Temple's bound with a proved gap for a C₈H₈ dianion with one triangle in the Hubbard model

The neutral parent is C₈H₈, with the SMILES [CH2]C(=C)C1=C([CH2])C1=C. Its eight carbons, numbered in that order, have one π orbital each, and the eight bonds are 1–2–3, 4–5–6, 7–8, 2–4, 4–7 and 5–7. The Hamiltonian is H = −t Σ hᵢⱼ + U Σ nᵢ↑nᵢ↓, where hᵢⱼ = Σσ (c†ᵢσ cⱼσ + h.c.) hops along a bond. Here t = 1 and U = 0.5, so energies are in units of t.

With 10 π electrons and total spin 0, this finite lattice model has 1,176 multiplets, with energies E₀ ≤ E₁ ≤ …. We bound E₀ from both sides, using only products of the Hamiltonian with vectors.

Bounds are rounded outwards: lower ones (including Temple's ρ) down, and upper ones (the mean energies) up. Differences and percentages come from the printed numbers.

Temple's inequality says that a state with mean energy m and variance σ² gives E₀ ≥ m − σ²/(ρ − m), provided that m < ρ ≤ E₁. It follows from ⟨(H − E₀)(H − ρ)⟩ ≥ 0. A Ritz value for E₁ is an upper bound, so it can't serve as ρ. But the repulsion is positive, so no level Eⱼ falls as U grows, and at U = 0 all are known. The Hückel levels are −2.4728, −1.4626, −0.6180, 0 (twice), 1, 1.6180 and 1.9354. Listing their occupations from the lowest up, the free singlets begin:

level | occupations | energy
E₀ | 22222 | −9.1068
E₁–E₂ | 222211, 222121 | −8.1068
E₃–E₅ | 2222101, 2221201, 221221 | −7.4888
E₆–E₇ | 22212001, 22221001 | −7.1714
E₈–E₁₀ | 222112, 222202, 222022 | −7.1068
E₁₁ | 2212201 | −6.8708
E₁₂ | 212221 | −6.6442

The free E₁ gives ρ = −8.107, but at U = 0.5 the best trial state has m = −7.513043, which is above it. So start from E₁₂ ≥ −6.645 and raise U in steps, with the start and the steps planned from the numerical low spectrum up to the final U. Eⱼ ≥ x means that at most j levels lie below x, so finding i of them in a window under x leaves at most j − i below the window, there and at all larger U. Residuals verify each value to 10⁻⁴ (0.01 s in all, without the planning).

U | known | eigenvalues found below that | conclusion
0.05 | E₁₂ ≥ −6.645 | −6.7041 | E₁₁ ≥ −6.705
0.1 | E₁₁ ≥ −6.705 | −6.7714, −6.7868, −6.8021, −6.8471, −6.8566 | E₆ ≥ −6.857
0.15 | E₆ ≥ −6.857 | −6.9836, −7.0201, −7.0396 | E₃ ≥ −7.040
0.3 | E₃ ≥ −7.040 | −7.1234, −7.1527 | E₁ ≥ −7.153

So ρ = −7.153 is valid at U = 0.5, whereas such a chain from E₆ or E₁₁ is estimated to end near −7.47 or −7.31. The trial states are Lanczos vectors grown from the free ground singlet, which has Σ⟨nᵢ↑nᵢ↓⟩ = 2×0.602 + 0.255 + 0.329 + 2×0.213 + 2×0.523 = 3.260, and so m ≈ −9.1068 + 0.5×3.260. The tridiagonal matrix begins with −7.48, −2.30, −2.04, 0.01, 2.28 on its diagonal and 0.39, 2.09, 2.33, 3.55 beside it. Lehmann's bound is Temple's for the vector of the same Krylov space that makes it highest. Widths are shares of the 0.0370 that m gains in all.

Lanczos steps | m ≥ E₀ | σ² | ρ − m | Temple | width | Lehmann | width
0 | −7.476 | 0.154 | 0.323 | −7.96 | 1308% | −7.96 | 1308%
1 | −7.5064 | 0.0247 | 0.3534 | −7.577 | 191% | −7.567 | 164%
2 | −7.51173 | 0.00620 | 0.35873 | −7.530 | 49% | −7.525 | 36%
3 | −7.5127 | 0.00193 | 0.3597 | −7.5181 | 15% | −7.5165 | 10%
4 | −7.51296 | 0.000413 | 0.35996 | −7.5142 | 3.4% | −7.51383 | 2.4%
6 | −7.513035 | 0.000040 | 0.360035 | −7.51315 | 0.31% | −7.513112 | 0.21%
8 | −7.513043 | 0.0000060 | 0.360043 | −7.513060 | 0.046% | −7.513054 | 0.030%

Taking E₀ ≈ −7.513043, after one step the upper bound is off by 0.0066 and Temple's by 0.064. The inequality allows the admixed states to sit at ρ, 0.360 above E₀, while their typical excitation energy σ²/(m − E₀) is 0.0247/0.0066 ≈ 3.7. The numerical E₁ ≈ −6.534 in place of ρ would narrow Temple's last bracket by a factor of 2.72. Temple's last bound is −7.513060, and Lehmann's best gives −7.513054 ≤ E₀ ≤ −7.513043. This singlet is nondegenerate, with the next at least 0.360043 higher.